Ground-state energy in the plane of jellium with the Riesz repulsion 1/r^(3/2)

Identical classical particles lie in the plane at mean density 1, with the pair energy v(r) = 1/r^(3/2). A uniform neutralizing background removes the k = 0 Fourier component. Bound e₀, the infimum of the energy per particle e over all periodic configurations, with any cell and any number of particles in it.

Bounds are rounded outwards (lower ones down, upper ones up). Gaps come from the printed bounds.

The potential is a mixture of Gaussians, v = ∫ exp(−τr²) dμ with dμ = τ^(−1/4) dτ/Γ(3/4). Each is positive and has a positive transform, so it contributes at least the larger of 0 and [(π/τ) − 1]/2, before the background is subtracted. So split v at τ = π into the narrow part s = Γ(3/4, πr²)/(Γ(3/4) r^(3/2)) and the wide part w, with ŵ(k) = ∫₀^π (π/τ) exp(−π²k²/τ) dμ. Poisson summation gives
e = b + ½ Σ n s(r) + ½ Σ m ŵ(k),
where n is the mean number of partners at distance r, m ≥ 0 is the Bragg intensity at |k| > 0 (1 for each reciprocal vector of a lattice), and transforms use exp(−2πik·x). Both sums are nonnegative, as in Onsager's argument, so e₀ ≥ b = [−ŝ(0) − w(0)]/2 ≈ (−7.702622 − 2.567541)/2, which rounds down to −5.135082.

Crystals, with both sums taken over all shells and their tails bounded:
crystal | first two r (n) | ½ Σ n s | first two k (m) | ½ Σ m ŵ | e, at most
triangular | 1.075 (6), 1.861 (6) | 0.04008 | 1.075 (6), 1.861 (6) | 0.03613 | −5.05887
square | 1 (4), 1.414 (4) | 0.0509113 | 1 (4), 1.414 (4) | 0.0453905 | −5.03877
honeycomb | 0.877 (3), 1.52 (6) | 0.09916 | 0.76 (1.5), 1.316 (6) | 0.10351 | −4.93241
kagome | 0.931 (4), 1.612 (4) | 0.08709 | 0.62 (0.67), 1.075 (0.67) | 0.12351 | −4.92448
Carried to more digits, the first has e ≤ −5.05887063827.

The sums can't both be small. For any radial Schwartz function g, Σ n g(r) − Σ m ĝ(k) = ĝ(0) − g(0), so g ≤ s and ĝ ≥ −ŵ give Cohn and Kumar's bound e₀ ≥ b + [ĝ(0) − g(0)]/2. One shell, the same in r and k, satisfies this identity for every cubic in x = πr² times e⁻ˣ if 2x² − 9x + 6 = 0 and n = m = eˣ/(2x − 1). The larger root is x = 3.686, so r = 1.0832 and n = 6.260. A cubic can thus gain at most (6.260/2)(0.01241 + 0.01120), which rounds up to 0.0739. With x = πr² and y = πk², the transform takes x, x², x³ times e⁻ˣ to 1 − y, 2 − 4y + y², 6 − 18y + 9y² − y³ times e⁻ʸ. So
g = (−0.03675 + 0.07628x + 0.111x² − 0.02514x³) e⁻ˣ has
ĝ = (0.11069 − 0.06776y − 0.11526y² + 0.02514y³) e⁻ʸ.
Interval arithmetic proves both inequalities for this pair, which gains 0.07372: e₀ ≥ −5.0614.

Optimized polynomials, verified in the same way. Gaps are relative to the correlation energy, 5.059, by which the upper bound undercuts the 0 of uncorrelated particles. The shells (uncertified) are the first with a weight over 0.001 in the relaxed optimum, the cheapest n, m ≥ 0 that obey Poisson's formula to that degree. No configuration need have them.
degree | r (n) | k (m) | lower bound | gap | seconds
3 | 1.083 (6.26) | 1.083 (6.26) | −5.06121 | 0.046% | 0.06
7 | 1.075 (6.03), 1.92 (9.31) | 1.075 (6.03), 1.92 (9.31) | −5.059102 | 0.0046% | 0.08
11 | 1.075 (6.01), 1.884 (7.32) | 1.075 (6.01), 1.884 (7.32) | −5.0589404 | 0.0014% | 0.08
19 | 1.075 (6), 1.861 (6) | 1.075 (6), 1.861 (6) | −5.05887079 | 3.0×10⁻⁶% | 0.1
31 | 1.075 (6), 1.861 (6) | 1.075 (6), 1.861 (6) | −5.05887063861 | 6.7×10⁻⁹% | 0.4
So −5.05887063861 ≤ e₀ ≤ −5.05887063827.

With the g of degree 31, Σ n (s − g) is at most twice the gap of 3.4×10⁻¹⁰ in any configuration at least as good as the best crystal here. For r ≤ 0.85, s − g ≥ 0.036, so a particle averages at most 1.9×10⁻⁸ partners there, where an ideal gas has 2.3. For r ≤ 0.95, s − g ≥ 0.0072, so a particle averages at most 9.5×10⁻⁸ partners there, where an ideal gas has 2.8. For 1.25 ≤ r ≤ 1.55, s − g ≥ 0.0013, so a particle averages at most 5.3×10⁻⁷ partners there, where an ideal gas has 2.6.